Two coupled potential curves

(a) A particle on the line with two internal states has H = −d²/dx² + [[V₁, C], [C, V₂]] (ħ²/2m = 1), with V₁ = 4x², V₂ = x² − x and C = x/2. Enclose its lowest energy E₀.
(b) As in (a), with V₂ = x² − x + 1.
(c) As in (a), with V₂ = x² − x + 2.

Bounds are rounded outwards (lower ones down, upper ones up). Gaps and percentages come from the rounded numbers as printed.

(a) Each channel obeys −d²/dx² ≥ W′ − W² with a W of its own. So with Uᵢ = Vᵢ + Wᵢ′ − Wᵢ², H ≥ E if U₁ > E and (U₁ − E)(U₂ − E) ≥ C² everywhere.

Take W₁ = x and W₂ = x − 1/2, and E = 13/20. Then
  U₁ − E = 3x² + 7/20
  U₂ − E = 1/10
  (U₁ − E)(U₂ − E) − C² = x²/20 + 7/200
so E₀ ≥ 13/20 = 0.65.

Upper bound. Put exp(−a(x − bᵢ)²/2) in channel i, with overlap exp(−a(b₁ − b₂)²/4). For a = 1, b₁ = 1/2 and b₂ = 1/2, the channels' energies are 1/2 + 2 + 1 = 7/2 and 1/2 + 1/2 − 1/4 = 3/4, and their coupling is 1/4. So E₀ ≤ 17/8 − √((11/8)² + 1/16) = 17/8 − 5√5/8 < 0.728.

So 0.650 ≤ E₀ ≤ 0.728, a gap of 7.6% of the height above the lower adiabatic curve's minimum (1.02). Numerically (uncertified) E₀ ≈ 0.7195. On the same scale the lower bound misses it by 6.8%, and the upper by 0.83%.

(b) Take W₁ = W₂ = x − 1/2, and E = 1/2. Then
  U₁ − E = 3x² + x + 1/4 = (x + 1/2)² + 2x²
  U₂ − E = 5/4
  (U₁ − E)(U₂ − E) − C² = 7x²/2 + 5x/4 + 5/16 = (5/4)(x + 1/2)² + 9x²/4
so E₀ ≥ 1/2 = 0.5.

Take W₁ = 5x/3 and W₂ = x − 1/2, and E = 3/2. Then
  U₁ − E = 11x²/9 + 1/6
  U₂ − E = 1/4
  (U₁ − E)(U₂ − E) − C² = x²/18 + 1/24
so E₀ ≥ 3/2 = 1.5.

For a = 1, b₁ = 1/2 and b₂ = 1/2, the channels' energies are 1/2 + 2 + 1 = 7/2 and 1/2 + 1/2 + 3/4 = 7/4, and their coupling is 1/4. So E₀ ≤ 21/8 − √((7/8)² + 1/16) = 21/8 − √53/8 < 1.715.

So 1.500 ≤ E₀ ≤ 1.715, a gap of 13% of the height above the lower adiabatic curve's minimum (1.70). Numerically (uncertified) E₀ ≈ 1.6988. On the same scale the lower bounds 0.500 and 1.500 miss it by 71% and 12%, and the upper by 0.95%.

(c) Take W₁ = W₂ = x − 1/2, and E = 1/2. Then
  U₁ − E = 3x² + x + 1/4 = (x + 1/2)² + 2x²
  U₂ − E = 9/4
  (U₁ − E)(U₂ − E) − C² = 13x²/2 + 9x/4 + 9/16 = (9/4)(x + 1/2)² + 17x²/4
so E₀ ≥ 1/2 = 0.5.

Take W₁ = 19x/10 and W₂ = x − 1/2, and E = 15/8. Then
  U₁ − E = 39x²/100 + 1/40
  U₂ − E = 7/8
  (U₁ − E)(U₂ − E) − C² = 73x²/800 + 7/320
so E₀ ≥ 15/8 = 1.875.

For a = 2, b₁ = 0 and b₂ = 1, the channels' energies are 1 + 1 = 2 and 1 + 1/4 + 2 = 13/4, and their coupling is e^(−1/2)/4. So E₀ ≤ 21/8 − √((5/8)² + 1/(16e)) < 1.982.

So 1.875 ≤ E₀ ≤ 1.982, a gap of 5.4% of the height above the lower adiabatic curve's minimum (1.98). Numerically (uncertified) E₀ ≈ 1.9762. On the same scale the lower bounds 0.500 and 1.875 miss it by 75% and 5.1%, and the upper by 0.29%.